Two electrons in an oblate quantum dot

Two electrons in a trap with frequencies 1, 1 and 2.5 have the relative Hamiltonian H = p² + ¼[x² + y² + 6.25z²] + λ/r on ℝ³, in oscillator units, with λ = 4. E₁ ≤ E₂ ≤ … are its triplet levels that are odd in z, with angular momentum 0 about that axis.

Bounds, including ρ, are rounded outwards (lower ones down, upper ones up). Gaps come from the printed numbers.

At λ = 0, the levels 2.5(i + ½) + (j + 1), with i odd and j = 0, 2, …, begin with 4.75 at (1, 0), 6.75 at (1, 2), 8.75 at (1, 4), 9.75 at (3, 0) and 10.75 at (1, 6). The tangent 4/r ≥ 6/2.24 − 2r²/2.24³ takes 0.71178 off each squared trap frequency, leaving modes 2.3533 and 0.5369. So E₁ ≥ 6.745 from 2.6786 + 1.5 × 2.3533 + 1 × 0.5369 and E₂ ≥ 7.819 from 2.6786 + 1.5 × 2.3533 + 3 × 0.5369.

Trial functions are rᵏ Y(l, m = 0) exp(−0.4r²), with θ the angle from the z axis and |l| ≤ k ≤ D. H sends rᵏ to [l(l + 1) − k(k + 1)]rᵏ⁻² + λrᵏ⁻¹ + (1.6k + 2.4)rᵏ + (−0.39 + 1.3125 cos²θ)rᵏ⁺², and between l = 1, 3 and 5, cos²θ has diagonal 3/5, 23/45, 59/117 and couplings √(12/175) and √(400/6237).

Levels rise with λ, and if Eₙ₊₁ ≥ ρ, a state with mean η < ρ and variance σ² proves Eₙ ≥ η − σ²/(ρ − η). So start from E₅ ≥ 10.75, and raise λ while the Ritz value of E₄ (D = 28) stays under that.
λ | Ritz values just below η | η − σ²/(ρ − η) | from here on
1.7 | 5.84, 7.59, 9.46 | 10.6813 − (2.1×10⁻⁹)/(10.75 − 10.6813) | E₄ ≥ 10.681

At λ = 4, take ρ = 10.681. On the lowest three Ritz vectors, each negative eigenvalue μ of H − ρ against (H − ρ)² gives one of Lehmann's lower bounds ρ + 1/μ, from E₃ down. E₁'s gap is relative to its Coulomb shift 2.37.
D | functions | E₃ | E₂ | E₁ | σ² for E₁ | gap | time
4 | 6 | [7.61, 12.11] | [5.77, 9.72] | ≤ 7.306 | 0.81 | – | 7 ms
6 | 12 | [8.41, 11.26] | [7.06, 8.99] | ≤ 7.154 | 0.26 | – | 9 ms
8 | 20 | [8.68, 10.73] | [7.11, 8.76] | ≤ 7.123 | 0.056 | – | 10 ms
12 | 42 | [9.44, 10.43] | [8.654, 8.686] | [7.11692, 7.11735] | 0.0011 | 0.018% | 30 ms
16 | 72 | [10.360, 10.400] | [8.68345, 8.68375] | [7.1172772, 7.1172806] | 1.2×10⁻⁵ | 0.00014% | 40 ms
24 | 156 | [10.399351, 10.399362] | [8.683715290, 8.683715320] | [7.117280065, 7.117280066] | 5.8×10⁻¹⁰ | 4.2×10⁻⁸% | 0.11 s
For E₁ alone, ρ = 7.819 would have served too. E₁'s trial state has weights 0.6898, 0.2617, 0.0429, 0.0050, 0.0005 in l = 1, 3, 5, 7, 9, and under 0.0001 in each other l.